Ground-space overlaps and the gap of a qutrit chain with a matrix-product ground state

On an infinite chain with the states |0⟩, |1⟩, |2⟩, Ω has amplitudes ⋯A(s₁)A(s₂)⋯, where
A(0) = [[1,0], [0,2]]
A(1) = [[0,1], [2,−1]]
A(2) = [[1,2], [−2,0]]
In H = Σhᵢ, each h projects 2 adjacent sites on the kernel of their density matrix in Ω. Bound the bulk gap Δ.

All bounds are rounded outwards (lower ones down, upper ones up). Percentages come from the printed bounds.

The entries of A(s₁)A(s₂) give the 2-site states that occur in Ω:
(1,1): |00⟩ + |02⟩ + 2|11⟩ − 2|12⟩ + |20⟩ + 4|21⟩ − 3|22⟩
(1,2): |01⟩ + 2|02⟩ + 2|10⟩ − |11⟩ + 4|20⟩ − |21⟩ + 2|22⟩
(2,1): 4|01⟩ − 4|02⟩ + 2|10⟩ − 2|11⟩ + 4|12⟩ − 2|20⟩ − 2|22⟩
(2,2): 4|00⟩ − 2|01⟩ − 2|10⟩ + 3|11⟩ + 4|12⟩ − 2|21⟩ − 4|22⟩
They span 4 of 9 dimensions. Products of length 2 span all 2×2 matrices and 3 sites have exactly 4 zero-energy states. So on any longer stretch those differ only by their end indices, and Ω is the infinite chain's only one.

Lower bounds. Let εₘ be the least nonzero level of m consecutive terms with open ends. Terms more than 1 apart commute, so their products are ≥ 0, and ‖h‖ ≤ 1. Squaring the block and adding its translates, as Knabe did, then gives Δ ≥ (mεₘ − 1)/(m − 1), which no length below makes positive. Gosset and Mozgunov's weights j(m + 1 − j) on the terms give (35/32)(ε₅ − 1/7) at m = 5. A semidefinite program also finds a γ for which H² − γH splits into positive m-term pieces and positive distant products, so Δ ≥ γ.
m | largest matrix | εₘ ≥ | Gosset–Mozgunov | unknowns in the program | γ | seconds
2 | 27 | 0.2084 | none | 15 | fails (≈ −0.12) | 0.01
3 | 81 | 0.1927 | none | 276 | 0.158 | 0.2
4 | 243 | 0.1962 | none | 3003 | 0.1771 | 11
5 | 729 | 0.1914 | 0.0530 | – | not run | 0.7

The transfer map E(X) = ΣA(s)XA(s)ᵀ is [[2,2,2,5], [−2,2,−2,−1], [−2,−2,2,−1], [8,−2,−2,5]] on X₁₁,X₁₂,X₂₁,X₂₂. From (x − 4)(x − 10)(x² + 3x + 4) = 0 its top eigenvalue is λ = 10, with left eigenvector L = diag(1, 1) and right R = [[23,−9], [−9,44]]. The next in modulus is 4, so the correlation length is 1.09.

Inner products of n-site ground states are entries of Eⁿ:
E²: [[36,−6,−6,31], [−12,6,−10,−15], [−12,−10,6,−15], [64,6,6,69]]
E³: [[344,10,10,347], [−136,38,−26,−131], [−136,−26,38,−131], [656,−10,−10,653]]
E⁴: [[3424,−6,−6,3435], [−1344,118,−138,−1347], [−1344,−138,118,−1347], [6576,6,6,6565]]
E⁵: [[34352,−22,−22,34307], [−13424,518,−506,−13435], [−13424,−506,518,−13435], [65648,22,22,65693]]
They fix δ = ‖G_XY G_YZ − G_XYZ‖, where G projects on the zero-energy states of adjacent stretches X, Y, Z. Following Fannes, Nachtergaele and Werner, cover the chain by blocks XY of m terms, s = |X| = |Z| sites apart. Each is at least εₘ(1 − G), and those projectors add up to an operator with gap at least 1 − 2δ. Averaging over the s placements gives Δ ≥ (s/m)εₘ(1 − 2δ):
2+1+2 sites: δ ≤ 0.734, no bound
2+2+2 sites: δ ≤ 0.199, Δ ≥ (2/3)·0.1927·0.602 ≥ 0.0773
3+2+3 sites: δ ≤ 0.188, Δ ≥ (3/4)·0.1962·0.624 ≥ 0.0918
3+3+3 sites: δ ≤ 0.0715, Δ ≥ (3/5)·0.1914·0.857 ≥ 0.0984
Nachtergaele's martingale method instead sorts an excitation by the leftmost site Z at which it leaves the ground space. If YZ has n sites and m terms, X is infinite and δ√n < 1, then Δ ≥ εₘ(1 − δ√n)²/m:
∞+2+1 sites: δ ≤ 0.204, δ√3 ≤ 0.354, Δ ≥ 0.2084·0.646²/2 ≥ 0.0434
∞+3+1 sites: δ ≤ 0.07, δ√4 ≤ 0.14, Δ ≥ 0.1927·0.86²/3 ≥ 0.0475
∞+4+1 sites: δ ≤ 0.0263, δ√5 ≤ 0.059, Δ ≥ 0.1962·0.941²/4 ≥ 0.0434
∞+5+1 sites: δ ≤ 0.0104, δ√6 ≤ 0.026, Δ ≥ 0.1914·0.974²/5 ≥ 0.0363

One site has density matrix [[199,−133,41], [−133,216,−31], [41,−31,255]]/670. A single mode Σₓe^(ikx)(Oₓ − ⟨O⟩)Ω is orthogonal to Ω, so Δ is at most its energy f/S, where f and S are the Fourier sums over all x of ⟨O₀†HOₓ⟩ and of the connected Cₓ = ⟨O₀†Oₓ⟩. Cₓ and S come from unrounded values:
O | ⟨O⟩ | C₀, C₁, C₂ | f | k | S | Δ ≤
|0⟩⟨0| | 199/670 | 0.209, 0.0203, −0.00765 | 0.306 + 0.0269 cos k | π/3 | 0.234 | 1.37
|0⟩⟨1| | −133/670 | 0.283, 0.0436, −0.00257 | 0.386 + 0.0752 cos k | π/3 | 0.335 | 1.27
|0⟩⟨2| | 41/670 | 0.377, 0.0716, 0.0403 | 0.4573 + 0.007455 cos k | 0 | 0.6488 | 0.717
|1⟩⟨0| | −133/670 | 0.258, 0.0436, −0.00257 | 0.2826 + 0.03941 cos k | 0 | 0.3325 | 0.969
|1⟩⟨1| | 108/335 | 0.218, 48/4489, −0.00304 | 0.304 − 0.00380 cos k | 0 | 0.235 | 1.28
|1⟩⟨2| | −31/670 | 0.378, −0.0741, 0.0385 | 0.398 − 0.0717 cos k | π | 0.611 | 0.769
|2⟩⟨0| | 41/670 | 0.293, 0.0716, 0.0403 | 0.221 + 0.0313 cos k | 0 | 0.565 | 0.447
|2⟩⟨1| | −31/670 | 0.320, −0.0741, 0.0385 | 0.2706 − 0.03908 cos k | π | 0.5524 | 0.561
|2⟩⟨2| | 51/134 | 0.236, 0.0257, −0.00644 | 0.278 + 0.00345 cos k | 0 | 0.276 | 1.02
Optimizing a plane wave of one tensor that replaces the A's on 1, 2, 3, 4, 5 sites (8, 24, 72, 216, 648 parameters, 2 s) gives Δ ≤ 0.199, 0.1799, 0.1785, 0.1784, 0.1784 at k = 0.

So 0.1771 ≤ Δ ≤ 0.1784, a width of 0.73% of the upper bound. Overlapping blocks reach 55% of the upper bound, and the martingale method 27%.